Ground-state bootstrap of a loop of four Josephson junctions

Superconducting islands 1, 2 and 3 and the ground, 0, are joined by the junctions 1–2, 1–3 (flux phase π/2), 2–0 and 3–0 (area 2). A junction of the default area, 1, has capacitance C and Josephson energy 4, in units of e²/2C. A further capacitance 2C joins 1–3. H = 4nᵀc⁻¹n + V, where c is the capacitance matrix in units of C, nⱼ = −i ∂/∂φⱼ counts Cooper pairs, with no cut-off, and
  V = −4 cos φ₂ − 8 cos φ₃ + 4 sin(φ₁ − φ₃) − 4 cos(φ₁ − φ₂).
Bound the ground energy E₀ on both sides.

Bounds, including derived ones, are rounded outwards (lower ones down, upper ones up). Gaps and growth factors come from the printed numbers.

Here c = [4, −1, −3; −1, 2, 0; −3, 0, 5], so the charging energy is (40n₁² + 40n₁n₂ + 48n₁n₃ + 44n₂² + 24n₂n₃ + 28n₃²)/17. For an angle θ, write i[H, θ] = 2κm with [θ, m] = i, and V′ = i[m, V]. The stationarity of m sin tθ is the recursion 2κt⟨m cos tθ m⟩ = ⟨V′ sin tθ⟩ − ½κt³⟨cos tθ⟩. For instance, at t = 1:
  θ = φ₁ − φ₃: κ = 20/17, m = 0.8n₁ + 0.4n₂ − 0.2n₃, V′ = 1.6 sin φ₂ − 1.6 sin φ₃ + 4 cos(φ₁ − φ₃) + 1.6 sin(φ₁ − φ₂)
    ⟨m cos θ m⟩ = 0.34⟨cos φ₁⟩ − 0.25⟨cos(φ₁ − φ₃)⟩ + 0.34⟨cos(φ₂ − φ₃)⟩ − 0.34⟨cos(φ₁ + φ₂ − φ₃)⟩ − 0.34⟨cos(φ₁ − 2φ₃)⟩ + 0.34⟨cos(φ₁ − φ₂ − φ₃)⟩ + 0.85⟨sin(2φ₁ − 2φ₃)⟩ − 0.34⟨cos(2φ₁ − φ₂ − φ₃)⟩
  θ = φ₁ − φ₂: κ = 44/17, m = (5n₁ − 6n₂ + 3n₃)/11, V′ = (−24 sin φ₂ + 24 sin φ₃ + 8 cos(φ₁ − φ₃) + 44 sin(φ₁ − φ₂))/11
    ⟨m cos θ m⟩ = (187 + 102⟨cos φ₁⟩ − 121⟨cos(φ₁ − φ₂)⟩ − 34⟨sin(φ₂ − φ₃)⟩ − 102⟨cos(φ₁ − φ₂ + φ₃)⟩ + 102⟨cos(φ₁ − φ₂ − φ₃)⟩ − 102⟨cos(φ₁ − 2φ₂)⟩ + 34⟨sin(2φ₁ − φ₂ − φ₃)⟩ − 187⟨cos(2φ₁ − 2φ₂)⟩)/484

For a real periodic F, H is the local energy ε = (H exp F)/exp F plus a positive form in the operators ∂ⱼ − ∂ⱼF. Take
  F = 0.6 cos φ₂ + 1.3 cos φ₃ − sin(φ₁ − φ₃) + 0.6 cos(φ₁ − φ₂)
  ∂₁F = −cos(φ₁ − φ₃) − 0.6 sin(φ₁ − φ₂)
  ∂₂F = −0.6 sin φ₂ + 0.6 sin(φ₁ − φ₂)
  ∂₃F = −1.3 sin φ₃ + cos(φ₁ − φ₃)
  ε = (−2475 − 432 cos φ₁ + 260 sin φ₁ − 2080 cos φ₂ − 4980 cos φ₃ + 2400 sin(φ₁ − φ₃) − 2080 cos(φ₁ − φ₂) + 396 cos 2φ₂ + 468 cos(φ₂ + φ₃) − 468 cos(φ₂ − φ₃) + 240 sin(φ₂ − φ₃) + 1183 cos 2φ₃ − 240 sin(φ₁ + φ₂ − φ₃) − 260 sin(φ₁ − 2φ₃) + 468 cos(φ₁ − φ₂ + φ₃) − 468 cos(φ₁ − φ₂ − φ₃) + 240 sin(φ₁ − φ₂ − φ₃) + 432 cos(φ₁ − 2φ₂) − 500 cos(2φ₁ − 2φ₃) − 240 sin(2φ₁ − φ₂ − φ₃) + 396 cos(2φ₁ − 2φ₂))/850
A sum of squares proves ε ≥ −13, so E₀ ≥ −13.

At level L, an operator O combines products of up to L of V's exponentials, and of up to L − 1 with one nⱼ. Every state has ⟨O†O⟩ ≥ 0, and the ground state is stationary and has ⟨O†[H, O]⟩ ≥ 0 too. The least and greatest ⟨H⟩ that they allow bound E₀, by exactly checked semidefinite duals. The gap is from the lower bound to the best trial energy, relative to the zero-point energy, E₀ − min V ≈ 6.78.

L | operators | lower, from ⟨O†O⟩ alone | lower | upper | gap | seconds
1 | 12 | −12.43 | −12.33 | none | 0.073 | 0.07
2 | 62 | −11.862 | −11.8414 | −9.26 | 0.0013 | 25

Trial states give E₀ ≤ −10.31 (a product state) and E₀ ≤ −11.8326 (all |nⱼ| ≤ 9). With constraints left out at level 2:

restriction | lower | distance from the best trial energy grows by
no product of two exponentials | −11.886 | ×6.1
no new operator uses φ₁ − φ₂ | −11.858 | ×2.9
no new operator uses φ₃ | −11.869 | ×4.1

The constraints bound other means too. The last two columns are uncertified.

mean of | certified at level 2, with ⟨H⟩ ≤ the trial energy | an optimum of ⟨O†O⟩ ≥ 0 at level 1 | product state
cos(φ₁ − φ₂) | [0.6628, 0.6701] | 0.68 | 0.51
sin(φ₁ − φ₃) | [−0.7562, −0.7514] | −0.75 | −0.59
cos φ₂ | [0.6628, 0.6701] | 0.68 | 0.71
cos φ₃ | [0.8289, 0.8315] | 0.83 | 0.85

With a flux phase of 0 on junction 1–3 instead, level 2 and a trial state put E₀ in [−12.9230, −12.9152], lower by at least 1.07. With a flux phase of π on junction 1–3 instead, level 2 and a trial state put E₀ in [−9.233, −9.212], higher by at least 2.59. The harmonic approximation min V + ½Σω, with min V ≈ −18.611 and ω ≈ 3.45, 5.37, 5.55, gives −11.426, which is provably too high.